The binding threshold of a well with an algebraic tail on the half-line

(a) A particle on the half-line x > 0, with ψ(0) = 0, has H = −d²/dx² + V with V = gP and P = 1/(1 + x²)² − 2/(1 + x²)³ (ħ²/2m = 1). Enclose the coupling g* > 0 above which it has a negative level.
(b) As in (a), with P = 1/(1 + x²)² − 3/(1 + x²)³.
(c) As in (a), with P = 1/(1 + x²)² − 4/(1 + x²)³.

Bounds are rounded outwards (lower ones down, upper ones up). Gaps and percentages come from the rounded numbers as printed.

(a) Writing ψ = xf(x) makes f a radial function in 3 dimensions, with ∇²f = f″ + 2f′/x and weight x². Put y = 1/(1 + x²) ∈ (0, 1], so that y′ = −2xy², x² = 1/y − 1 and P = y² − 2y³. For real W(x), integrating ‖f′ + Wf‖² by parts gives H = A†A + U, with A = d/dx + W and U = V + div W − W², where div W = W′ + 2W/x. As A†A ≥ 0, H ≥ inf U, and a number lies under U if the difference can be written with no negative term. If U ≥ 0 at some g, nothing binds there or at any smaller g.

At g = 11, W = x(y + 3y²) has
  div W = y − y² + 12y³ and W² = y + 5y² + 3y³ − 9y⁴
  U = 5y² − 13y³ + 9y⁴ = 9y²(y − 13/18)² + 11y²/36 ≥ 0
so g* ≥ 11.

At g = 25/2, W = x(y + 21y²/5 − y³) has
  div W = y − 11y²/5 + 99y³/5 − 6y⁴ and W² = y + 37y²/5 + 181y³/25 − 601y⁴/25 + 47y⁵/5 − y⁶
  U = 29y²/10 − 311y³/25 + 451y⁴/25 − 47y⁵/5 + y⁶ = y²(y − 3/5)²[(1 − y)(36/5 − y) + 542/925] + (2/37)y²(y − 67/50)² ≥ 0
so g* ≥ 25/2.

Take f = (1 + 2y)φ with φ = y. Averaging over the normalized φ², ⟨yⁿ⁺¹⟩/⟨yⁿ⟩ = (2n + 1)/(2(n + 2)), so ⟨y⟩ = 1/4, ⟨y²⟩ = 1/8, ⟨y³⟩ = 5/64, ⟨y⁴⟩ = 7/128 and ⟨y⁵⟩ = 21/512. Then
  kinetic = ⟨4y + 28y² + 32y³ − 64y⁴⟩ = 1 + 7/2 + 5/2 − 7/2 = 7/2
  potential/g = ⟨y² + 2y³ − 4y⁴ − 8y⁵⟩ = 1/8 + 5/32 − 7/32 − 21/64 = −17/64
so it binds once g > (7/2)/(17/64) = 224/17, and g* ≤ 224/17 < 13.18.

So 12.50 ≤ g* ≤ 13.18, a gap of 5.3% of g* itself. Numerically (uncertified) g* ≈ 12.866. On the same scale the lower bounds 11.00 and 12.50 miss it by 15% and 2.8%, and the upper by 2.4%.

(b) Put y = 1/(1 + x²) ∈ (0, 1], so that y′ = −2xy², x² = 1/y − 1 and P = y² − 3y³.

At g = 4, W = x(y + 2y²) has
  div W = y + 8y³ and W² = y + 3y² − 4y⁴
  U = y² − 4y³ + 4y⁴ = 4y²(y − 1/2)² ≥ 0
so g* ≥ 4.

At g = 17/4, W = x(y + 7y²/3 − y³/2) has
  div W = y − y²/3 + 65y³/6 − 3y⁴ and W² = y + 11y²/3 − 2y³/9 − 61y⁴/9 + 31y⁵/12 − y⁶/4
  U = y²/4 − 61y³/36 + 34y⁴/9 − 31y⁵/12 + y⁶/4 = y²(1 − y)[(y − 1/3)²(13/6 − y/4) + 1/108 + y/36] ≥ 0
so g* ≥ 17/4.

Take f = φ = y. Averaging over the normalized φ², ⟨yⁿ⁺¹⟩/⟨yⁿ⟩ = (2n + 1)/(2(n + 2)), so ⟨y⟩ = 1/4, ⟨y²⟩ = 1/8 and ⟨y³⟩ = 5/64. Then
  kinetic = ⟨4y − 4y²⟩ = 1 − 1/2 = 1/2
  potential/g = ⟨y² − 3y³⟩ = 1/8 − 15/64 = −7/64
so it binds once g > (1/2)/(7/64) = 32/7, and g* ≤ 32/7 < 4.58.

So 4.25 ≤ g* ≤ 4.58, a gap of 7.6% of g* itself. Numerically (uncertified) g* ≈ 4.322. On the same scale the lower bounds 4.00 and 4.25 miss it by 7.5% and 1.7%, and the upper by 6.0%.

(c) Put y = 1/(1 + x²) ∈ (0, 1], so that y′ = −2xy², x² = 1/y − 1 and P = y² − 4y³.

At g = 1, W = xy has
  div W = y + 2y² and W² = y − y²
  U = 4y² − 4y³ = 4y²(1 − y) ≥ 0
so g* ≥ 1.

At g = 7/3, W = x(y + 3y²/2) has
  div W = y + y²/2 + 6y³ and W² = y + 2y² − 3y³/4 − 9y⁴/4
  U = 5y²/6 − 31y³/12 + 9y⁴/4 = (9/4)y²(y − 31/54)² + 119y²/1296 ≥ 0
so g* ≥ 7/3.

At g = 12/5, W = x(y + 5y²/3 − y³/6) has
  div W = y + y²/3 + 43y³/6 − y⁴ and W² = y + 7y²/3 − 8y³/9 − 3y⁴ + 7y⁵/12 − y⁶/36
  U = 2y²/5 − 139y³/90 + 2y⁴ − 7y⁵/12 + y⁶/36 = y²(y − 1/2)²[(1 − y)(19/36 − y/36) + 131/144] + 13y²/320 + 23y³/720 ≥ 0
so g* ≥ 12/5.

Take f = φ = y. Averaging over the normalized φ², ⟨yⁿ⁺¹⟩/⟨yⁿ⟩ = (2n + 1)/(2(n + 2)), so ⟨y⟩ = 1/4, ⟨y²⟩ = 1/8 and ⟨y³⟩ = 5/64. Then
  kinetic = ⟨4y − 4y²⟩ = 1 − 1/2 = 1/2
  potential/g = ⟨y² − 4y³⟩ = 1/8 − 5/16 = −3/16
so it binds once g > (1/2)/(3/16) = 8/3, and g* ≤ 8/3 < 2.667.

So 2.400 ≤ g* ≤ 2.667, a gap of 11% of g* itself. Numerically (uncertified) g* ≈ 2.4946. On the same scale the lower bounds 1.000, 2.333 and 2.400 miss it by 60%, 6.5% and 3.8%, and the upper by 6.9%.